Li²⁺ in a spherical cavity with a metal wall: local-energy bounds

In atomic units, H = −½∇² − 3/r + 1 − 1.5/(9 − r²) acts in the 3D continuum region r < 3, with ψ = 0 at r = 3. The last two terms are the potentials of the charge that the nucleus and the electron induce on the grounded wall. Bound E, the lowest level with ℓ = 3, from both sides. Levels are counted within that sector.

Bounds are rounded outwards (lower ones down, upper ones up). Gaps come from the printed numbers.

Put r = 3x and write the radial function as r³ f(x). On 0 < x < 1,
  Hf = [−(x − x³)f″ − (8 − 8x²)f′ − (18 − 15x − 18x² + 18x³)f]/(18x − 18x³).
The boundary condition is f(1) = 0. If f > 0 inside, E lies between the extremes of the local energy e = Hf/f (Barta). For e to stay finite, f needs f′(0) = −(9/4)f(0) (the cusp) and f″(1) = −(13/2)f′(1).

Degree 3 allows:
  f = (1 − x)(28 − 35x + 11x²) = 28 − 63x + 46x² − 11x³,
  f′ = −63 + 92x − 33x²,
  f″ = 92 − 66x,
  (18x − 18x³)·Hf = 726x − 1443x² + 78x³ + 1467x⁴ − 1026x⁵ + 198x⁶,
  e = (242 + 3x − 210x² + 66x³)/(168 − 42x − 144x² + 66x³).
Expand both polynomials in x^j(1 − x)^(3 − j):
j | numerator | denominator | ratio
0 | 242 | 168 | 1.440
1 | 729 | 462 | 1.578
2 | 522 | 276 | 1.891
3 | 101 | 48 | 2.104
The denominators are positive, so f has no other zero and e is a weighted mean of the ratios. Rows 0 and 3, rounded outwards, prove 1.440 ≤ E ≤ 2.105.

Degree 8 does better:
  f = (1 − x)(968 − 1210x + 35x² + 547x³ − 212x⁴ − 50x⁵ + 46x⁶ − 8x⁷) = 968 − 2178x + 1245x² + 512x³ − 759x⁴ + 162x⁵ + 96x⁶ − 54x⁷ + 8x⁸,
  f′ = −2178 + 2490x + 1536x² − 3036x³ + 810x⁴ + 576x⁵ − 378x⁶ + 64x⁷,
  f″ = 2490 + 3072x − 9108x² + 3240x³ + 2880x⁴ − 2268x⁵ + 448x⁶,
  (18x − 18x³)·Hf = 31314x − 70440x² + 8637x³ + 88596x⁴ − 68379x⁵ − 7164x⁶ + 25518x⁷ − 7434x⁸ − 1620x⁹ + 1116x¹⁰ − 144x¹¹,
  e = (10438 − 2604x − 12767x² + 6602x³ + 3178x⁴ − 2634x⁵ + 60x⁶ + 276x⁷ − 48x⁸)/(5808 − 1452x − 7050x² + 3492x³ + 2010x⁴ − 1572x⁵ − 24x⁶ + 228x⁷ − 48x⁸).
Expand both polynomials in x^j(1 − x)^(8 − j):
j | numerator | denominator | ratio
0 | 10438 | 5808 | 1.797176
1 | 80900 | 45012 | 1.797298
2 | 261269 | 145410 | 1.796775
3 | 459844 | 255948 | 1.796631
4 | 484203 | 269460 | 1.796938
5 | 314146 | 174816 | 1.797009
6 | 123321 | 68622 | 1.797106
7 | 26890 | 14964 | 1.796979
8 | 2501 | 1392 | 1.796695
Rows 3 and 1, rounded outwards, prove 1.796630 ≤ E ≤ 1.797299. Subdivision sharpens that to 1.796695 ≤ E ≤ 1.797192, with e least at x = 1.

The next level in the sector is Δ ≈ 2.96 higher. Polynomials fitted to flatten e about a numerical solution's energy, checked exactly, give:
degree | lower | upper | gap/Δ | seconds
5 | 1.781 | 1.812 | 0.010 | 0.009
7 | 1.79671 | 1.79719 | 1.6e-4 | 0.04
9 | 1.7969373 | 1.7969465 | 3.1e-6 | 0.01
11 | 1.796941921 | 1.796942006 | 2.9e-8 | 0.02

At E ≈ 1.797 the eigenfunction's series begins 1 − 2.25x + 1.29x² + 0.529x³ − 0.792x⁴ + 0.197x⁵, and f/968 begins 1 − 2.25x + 1.29x² + 0.529x³ − 0.784x⁴ + 0.167x⁵. The printed f of degree 8 has ⟨r⟩ ≈ 2.011, against 2.011 for the eigenfunction (both uncertified). Its bounds are 1.7e-4 Δ apart, while its mean energy agrees with E to 1e-8 Δ.

Local-energy bounds on the lowest level at four values of ℓ:
ℓ | lower | upper
0 | −3.6736 | −3.6735
1 | −0.2641 | −0.2640
2 | 0.8153 | 0.8154
3 | 1.7969 | 1.7970
So E lies above the lowest levels of ℓ = 0, 1 and 2.